Which solvable potential comes closest to a potential that changes its power?

In the continuum in three dimensions, H = −∇² + V(r) (ħ = 1, mass ½), with V(r) = 30r arctan(r). With n radial nodes, bound the levels (n = 0, ℓ = 3), (n = 1, ℓ = 2), (n = 0, ℓ = 4) and (n = 3, ℓ = 0) by pointwise comparison with solvable potentials. Errors, in brackets, are relative to the kinetic energy.

Bounds are rounded outwards (lower ones down, upper ones up). Errors and the gap come from the printed numbers.

Let U be V plus the centrifugal term. If U − W ≥ c everywhere, min–max puts each level above c plus W's level, and U − W ≤ c puts it below. Each c is proved in interval arithmetic, for rounded parameters. Only some of the forms tried are listed. On each side the last is the best, leaving aside any that barely improves on a simpler one. Errors are measured from the middle of the node count's interval.

For n = 0, ℓ = 3, U = 30r arctan(r) + 12/r², and a validated node count gives 43.1279 < E < 43.1280, with a kinetic energy near 19.2.
- The Coulomb form, W = s(s − 1)/r² − b/r, has the level −b²/(2n + 2s)². With s = 4 and b = 33.5: W = 12/r² − 33.5/r and U − W ≥ 56.91, tightest at r ≈ 0.94. Adding −(33.5/8)² ≈ −17.54 gives E ≥ 39.3 (20%).
- The Pöschl–Teller form, W = α²s(s − 1)/sinh²(αr) − α²b(b + 1) sech²(αr), has the level −α²(b − s − 2n)² if b > s + 2n. With α = 0.45, s = 3.93 and b = 23.9: W = 2.33176725/sinh²(0.45r) − 120.509775 sech²(0.45r) and U − W ≥ 123.8289, tightest at r ≈ 1.2. Adding −(0.45·19.97)² ≈ −80.7572 gives E ≥ 43.071 (0.30%).
- From below, the search found no gain from moving s away from 4 in the Coulomb form.
- The oscillator form, W = s(s − 1)/r² + b²r², has the level b(4n + 2s + 1). With s = 4 and b = 4.36: W = 12/r² + 19.0096r² and U − W ≤ 4.559, tightest at r ≈ 1.0. Adding 4.36·9 ≈ 39.240 gives E ≤ 43.80 (3.5%).
- The trigonometric Rosen–Morse form, W = s(s − 1)α²/sin²(αr) − bα cot(αr), has the level −b²/(2n + 2s)² + α²(n + s)² inside a wall at π/α. With α = 1.1, s = 5.13 and b = 33: W = 25.636149/sin²(1.1r) − 36.3 cot(1.1r) and U − W ≤ 21.853, tightest at r ≈ 0.70 and 1.2. Adding 5.643² − (33/10.26)² ≈ 21.498 gives E ≤ 43.36 (1.2%).
- From above, the search found no gain from moving s away from 4 in the oscillator form.
The gap is 1.5%. This is how far the two best curves lie from U:
r | 0.53 | 0.74 | 0.98 | 1.3 | 1.5
probability inside r | 2% | 15% | 49% | 89% | 97%
Pöschl–Teller, below | 0.322 | 0.036 | 0.026 | 0.005 | 0.131
trigonometric Rosen–Morse, above | 0.924 | 0.015 | 0.100 | 0.070 | 0.973

For n = 1, ℓ = 2, U = 30r arctan(r) + 6/r², and a validated node count gives 50.620 < E < 50.621, with a kinetic energy near 22.0.
- Coulomb, with s = 3 and b = 34.1: W = 6/r² − 34.1/r and U − W ≥ 57.54, tightest at r ≈ 0.95. Adding −(34.1/8)² ≈ −18.17 gives E ≥ 39.3 (51%).
- Pöschl–Teller, with α = 0.45, s = 2.97 and b = 24.2: W = 1.18480725/sinh²(0.45r) − 123.4926 sech²(0.45r) and U − W ≥ 125.387, tightest at r ≈ 0.49 and 1.4. Adding −(0.45·19.23)² ≈ −74.883 gives E ≥ 50.50 (0.55%).
- Oscillator, with s = 3 and b = 4.19: W = 6/r² + 17.5561r² and U − W ≤ 6.29, tightest at r ≈ 1.2. Adding 4.19·11 ≈ 46.09 gives E ≤ 52.4 (8.1%).
- Trigonometric Rosen–Morse, with α = 1.1, s = 4.22 and b = 31.6: W = 16.441964/sin²(1.1r) − 34.76 cot(1.1r) and U − W ≤ 27.628, tightest at r ≈ 0.54 and 1.4. Adding 5.742² − (31.6/10.44)² ≈ 23.809 gives E ≤ 51.44 (3.7%).

For n = 0, ℓ = 4, U = 30r arctan(r) + 20/r², and a validated node count gives 51.6516 < E < 51.6517, with a kinetic energy near 22.7.
- Coulomb, with s = 5 and b = 46.3: W = 20/r² − 46.3/r and U − W ≥ 69.56, tightest at r ≈ 1.1. Adding −(46.3/10)² ≈ −21.44 gives E ≥ 48.1 (16%).
- Pöschl–Teller, with α = 0.42, s = 4.92 and b = 26.8: W = 3.40212096/sinh²(0.42r) − 131.425056 sech²(0.42r) and U − W ≥ 136.0545, tightest at r ≈ 0.80. Adding −(0.42·21.88)² ≈ −84.4487 gives E ≥ 51.605 (0.21%).
- Oscillator, with s = 5 and b = 4.19: W = 20/r² + 17.5561r² and U − W ≤ 6.282, tightest at r ≈ 1.2. Adding 4.19·11 ≈ 46.090 gives E ≤ 52.38 (3.2%).
- Trigonometric Rosen–Morse, with α = 0.92, s = 6.55 and b = 50.2: W = 30.768756/sin²(0.92r) − 46.184 cot(0.92r) and U − W ≤ 30.187, tightest at r ≈ 0.85 and 1.4. Adding 6.026² − (50.2/13.1)² ≈ 21.628 gives E ≤ 51.82 (0.74%).

For n = 3, ℓ = 0, U = 30r arctan(r), and a validated node count gives 65.321 < E < 65.322, with a kinetic energy near 27.4.
- Pöschl–Teller, with α = 0.44, s = 0.99 and b = 25.5: W = −0.00191664/sinh²(0.44r) − 130.8252 sech²(0.44r) and U − W ≥ 131.222, tightest at r ≈ 0.22 and 1.6. Adding −(0.44·18.51)² ≈ −66.331 gives E ≥ 64.89 (1.6%).
- Trigonometric Rosen–Morse, with α = 1.2, s = 2.23 and b = 20.3: W = 3.949776/sin²(1.2r) − 24.36 cot(1.2r) and U − W ≤ 35.72, tightest at r ≈ 0.28 and 1.7. Adding 6.276² − (20.3/10.46)² ≈ 35.62 gives E ≤ 71.4 (22%).
- Oscillator, with s = 1 and b = 3.93: W = 15.4449r² and U − W ≤ 9.66, tightest at r ≈ 1.4. Adding 3.93·15 ≈ 58.95 gives E ≤ 68.7 (12%).

By these comparisons, the step from (n = 0, ℓ = 3) up to (n = 1, ℓ = 2) is between 7.1 and 8.4, which proves their order.